Onsager's bound for 60 ions in a round harmonic trap

60 classical point ions move in three dimensions, each of charge q = 1. A pair at distance r has the energy qq′/r, and the trap gives each particle ρ²/2, where ρ is its distance from the centre. A charge 2 of the same sign is fixed at the centre. Enclose the lowest energy E₀.

Bounds are rounded outwards (lower ones down, upper ones up). Gaps come from the printed bounds.

Onsager's idea is to smear each charge over a ball of radius a. By Newton's theorem that can only lower the repulsions, and it adds the self-energy 3q²/(5a). The result is a charged fluid, whose energy is convex in its density, so it can't lie below the fluid's equilibrium.

The fluid. A layer that encloses the charge y balances at ρ³ = y, and adds (3/2)(y²)^(1/3) per unit charge, whose integral is 0.9(y⁵)^(1/3). Here y runs from 2 to 62, so ρ runs from 1.2599 to 3.9579 and the energy is 871.24.

Smearing also raises a particle's trap energy by (3/10)qa². The two costs are least at a³ = q, when the ball has the fluid's density, and then total 0.9q²/a. So a = 1, and with the unrounded a each particle costs 0.9. Subtracting 54.00 gives E₀ ≥ 817.24.

The best of 300 numerical descents gives 817.24 ≤ E₀ ≤ 818.31. Its particles lie at these ρ:
fluid | crystal | 2a | median distance to the nearest particle
1.26–3.96 | 12 at 1.84–1.85, 48 at 3.16–3.35 | 2.00 | 1.60

Overlapping balls account for 13.2% of the gap (uncertified, from unrounded values): 216 pairs within 2.00, the closest at 1.55. The rest is the smeared crystal's energy above the fluid's. Relative to the correlation energy, 52.93, by which the crystal undercuts the 871.24 of the fluid, the gap is 2.0%. Other shapes, each at its best size, do no better:
smearing | lower bound | gap
hollow spheres | 814.54 | 7.1%
Gaussian clouds | 815.41 | 5.5%

By the virial theorem the trap holds a third of E₀, so in any ground state its energy is between 272.41 and 272.77, and the root-mean-square ρ between 3.0133 and 3.0154.